Bounds on the spin states of a linear bridge between formally e_g² and e_g³ ions

The cluster has five orbitals and seven electrons, with model parameters in eV:
- ions A and B: orbitals z² and x²−y² at ε = −6; U = 4, J = 0.6
- ligand L: orbital z at ε = 0; no interaction
Each atom has Σ εᵢnᵢ + U Σ nᵢ↑nᵢ↓, plus Kanamori's (U − 5J/2)nᵢnⱼ − 2J Sᵢ·Sⱼ + J(c†ᵢ↑c†ᵢ↓cⱼ↓cⱼ↑ + h.c.) for each pair of its orbitals. The hopping −t Σσ (c†ᵢσ cⱼσ + h.c.) has t = 1.2 for A(z²)–L(z) and B(z²)–L(z).

E(S) is this finite model's lowest energy with total spin S, measured from −18.8 eV, the rounded minimum without hopping. Which spin is lowest, and how much of the Hilbert space does a proof need?

Bounds are rounded outwards (lower ones down, upper ones up). Differences and percentages come from the printed numbers.

Write n(s) for an atom with n electrons and spin s. The atomic multiplets used below are
- A and B: 1(1/2) at −6; 2(1) at −9.8; 2(0) at −8.6 and −7.4; 3(1/2) at −9; 4(0) at −6
- L: 0 for any filling

Sort the states of spin S into classes by the multiplet on each atom, merging classes that differ by a symmetry of the bond pattern. If a state's parts have lengths xₖ, then ⟨H⟩ ≥ Σ fₖxₖ² − 2Σ τₖₗxₖxₗ, where fₖ is class k's atomic energy and τₖₗ, for l < k, is the norm of the hopping between two classes. So this comparison matrix's lowest eigenvalue bounds E(S) from below. H also conserves the parity of the electron count in each of {A(z²), L(z), B(z²)}, A(x²−y²) and B(x²−y²), so each parity sector can have its own matrix, and E(S) is at least the least of their bounds. Numerically a lowest state lies in (even, odd, even) for S = 1/2 and (odd, odd, odd) for S = 3/2. There the matrix has eight classes for S = 1/2 and two classes for S = 3/2.

class | A L B | f | τ to earlier rows, S = 1/2 | τ to earlier rows, S = 3/2 | x² at the bound, S = 1/2 | true weight
1 | 3(1/2) 2(0) 2(1) | 0 | – | – | 0.285 | 0.321
2 | 3(1/2) 1(1/2) 3(1/2) | 0.8 | 1.20 to 1 | 1.70 to 1 | 0.429 | 0.422
3 | 3(1/2) 2(0) 2(0) | 1.2 | 1.47 to 2 | no such state | 0.119 | 0.085
4 | 3(1/2) 2(0) 2(0) | 2.4 | 1.20 to 2 | no such state | 0.033 | 0.034
5 | 4(0) 1(1/2) 2(1) | 3 | 1.20 to 1 | no such state | 0.049 | 0.058
6 | 4(0) 0(0) 3(1/2) | 3.8 | 1.70 to 2, 1.47 to 5 | no such state | 0.071 | 0.073
7 | 4(0) 1(1/2) 2(0) | 4.2 | 1.20 to 3, 0.849 to 6 | no such state | 0.012 | 0.005
8 | 4(0) 2(0) 1(1/2) | 6.8 | 1.47 to 5, 0.849 to 7 | no such state | 0.002 | 0.002

With their entries unrounded, the matrices' lowest eigenvalues are at least −1.970 and −1.344. Next, keep all states below a cut in f. Alone they give an upper bound. Keeping their coupling to the rest, whose own block is replaced by floors from its comparison matrix, gives a lower bound. For S = 1/2 the cuts keep 12, 24 and 36 of 40 states. The last row is a verified diagonalization, and the others took 0.07 s in all.

method | E(1/2) | E(3/2)
classes by charge alone | ≥ −2.377 | ≥ −1.545
classes by multiplet | ≥ −2.407 | ≥ −1.545
classes by multiplet and parity | ≥ −1.970 | ≥ −1.344
cut at 1 eV | [−1.970, −1.123] | [−1.344, −1.343]
cut at 3 eV | [−1.881, −1.244] | [−1.344, −1.343]
cut at 6 eV | [−1.776, −1.757] | [−1.344, −1.343]
all states | [−1.7760, −1.7759] | [−1.3436, −1.3435]

For S = 1/2 the multiplet bound in the sector shown misses the last row's upper end by 0.1941 eV, or 11% of |E(1/2)|, which measures the gain from hopping. Making the true state's couplings between classes all negative changes nothing, so the slack comes from its parts not attaining the norms and floors. Finer classes needn't help: for S = 1/2, splitting the charge classes by multiplet lowers the bound. The ground state is a doublet, and the quartet is 432.3 to 432.5 meV higher. Given its upper bound, the rows down to classes by charge alone already exclude the other spin shown.

With every hopping scaled, the bound by multiplet and parity and a numerical eigenvector give these brackets.

factor | E(1/2) | E(3/2) | width/|E(1/2)|
0.25 | [−0.1574, −0.1476] | [−0.18310, −0.18309] | 6.6%
0.5 | [−0.603, −0.538] | [−0.53809, −0.53808] | 12%
1.5 | [−3.544, −3.243] | [−2.17682, −2.17681] | 9.3%
2 | [−5.197, −4.801] | [−3.01761, −3.01760] | 8.2%